Lowest level of an undecomino with free and repulsive walls

· · A B C
· D E F ·
G H I · ·
J K · · ·

In the union of these 11 unit squares, a particle has the energy ∫|∇ψ|² + ∮αψ², so that ∂ψ/∂n + αψ = 0 on the boundary. Here α = 0.5 along the left of GJ, the bottom of I and the bottom of C; and α = 0 (free, or Neumann) on every other wall. Bound the lowest eigenvalue λ, in the continuum. How does λ respond to a change of one wall?

Bounds are rounded outwards (lower ones down, upper ones up). Gaps come from the printed bounds.

A constant ψ gives λ ≤ (0.5×4)/11 = 2/11. Along a straight run of squares, the energy per unit probability is at least the lowest level of an interval with the same length and end coefficients.

direction | runs | length | α at the ends | level ≥
along x | ABC, DEF | 3 | 0, 0 | 0
along x | GHI | 3 | 0, 0.5 | 0.1085
along x | JK | 2 | 0, 0.5 | 0.1850
along y | AEI | 3 | 0, 0.5 | 0.1085
along y | BF, GJ | 2 | 0, 0 | 0
along y | C | 1 | 0, 0.5 | 0.4267
along y | DHK | 3 | 0, 0 | 0

No square's two runs are cheaper than B's, so slicing gives only λ ≥ 0.

From above, try a piecewise bilinear ψ with these corner values:

 ·  · 17 16 15 14
 · 15 16 16 14 11
 8 13 14 15 16  ·
 8 11 12 10  ·  ·
 8 11 12  ·  ·  ·

Summed over A to K, ∫|∇ψ|² = (4 + 16 + 52 + 30 + 16 + 12 + 106 + 30 + 84 + 54 + 6)/6 = 205/3 and ∫ψ² = (9508 + 8380 + 6586 + 7584 + 8380 + 8376 + 3652 + 5640 + 5892 + 3276 + 4764)/36 = 36019/18. The integral of ψ² is 1219/3 where α = 0.5. So λ ≤ 27/199 ≤ 0.1357.

Hersch's method gives each shared edge its own number p, and adds p∫ψ² over that edge to the energy on one side and −p∫ψ² on the other, which changes nothing in total. Each square then separates into intervals with these Robin coefficients at their ends (α at walls), and λ is at least the lowest square's level. The table gives each interval's two coefficients and its ground state, with rounded constants and coordinates measured within the square, and adds up the exact levels, each rounded down.

square | x ends: ground state | y ends: ground state | level ≥
A | (0, 0.051): cos(0.224x) | (0.077, 0): cos(0.274(1−y)) | 0.0501 + 0.0750 = 0.1251
B | (−0.051, 0.275): cos(0.442x + 0.11) | (−0.069, 0): cosh(0.266(1−y)) | 0.1952 − 0.0707 = 0.1245
C | (−0.275, 0): cosh(0.550(1−x)) | (0.5, 0): cos(0.653(1−y)) | −0.3022 + 0.4267 = 0.1245
D | (0, −0.082): cosh(0.290x) | (0.225, 0): cos(0.457(1−y)) | −0.0843 + 0.2090 = 0.1247
E | (0.082, −0.059): cos(0.134x − 0.55) | (0.204, −0.077): cos(0.327y − 0.56) | 0.0180 + 0.1067 = 0.1247
F | (0.059, 0): cos(0.241(1−x)) | (0, 0.069): cos(0.260y) | 0.0578 + 0.0674 = 0.1252
G | (0.5, −0.283): sin(0.265x + 0.49) | (0.056, 0): cos(0.234(1−y)) | 0.0703 + 0.0549 = 0.1252
H | (0.283, 0.051): cos(0.559x − 0.47) | (0.061, −0.225): cosh(0.433y + 0.14) | 0.3128 − 0.1879 = 0.1249
I | (−0.051, 0): cosh(0.228(1−x)) | (0.5, −0.204): cos(0.420y − 0.87) | −0.0519 + 0.1763 = 0.1244
J | (0.5, −0.2): cos(0.426x − 0.86) | (0, −0.056): cosh(0.239y) | 0.1816 − 0.0571 = 0.1245
K | (0.2, 0): cos(0.433(1−x)) | (0, −0.061): cosh(0.250y) | 0.1873 − 0.0623 = 0.1250

Hence λ ≥ 0.1244, set by I. Subdividing tightens this. Each row below uses the optimal p on its grid for the lower bound, and Rayleigh–Ritz with piecewise biquadratic functions for the upper one. Graded parts grow as 1:3:5:… from both ends.

parts per side | numbers p | functions | lower | upper | gap/upper | time
1 | 13 | 63 | 0.1249 | 0.1296 | 3.6% | 5 ms
2 equal | 70 | 213 | 0.1270 | 0.1291 | 1.6% | 10 ms
4 graded | 316 | 777 | 0.12814 | 0.12872 | 0.45% | 20 ms
8 graded | 1336 | 2961 | 0.12851 | 0.12867 | 0.12% | 70 ms
16 graded | 5488 | 11553 | 0.128613 | 0.128653 | 0.031% | 0.5 s

With a single wall changed, the same two methods give these enclosures of λ, for seven of the 14 walls.

wall | α | lower | upper
left of GJ | 0.5 → 0 | 0.06425 | 0.06433
bottom of C | 0.5 → 0 | 0.07487 | 0.07492
bottom of I | 0.5 → 0 | 0.08988 | 0.08995
right of F | 0 → ∞ | 0.2632 | 0.2650
bottom of JK | 0 → ∞ | 0.1838 | 0.1840
bottom of F | 0 → ∞ | 0.2945 | 0.3001
top of ABC | 0 → ∞ | 0.2981 | 0.2984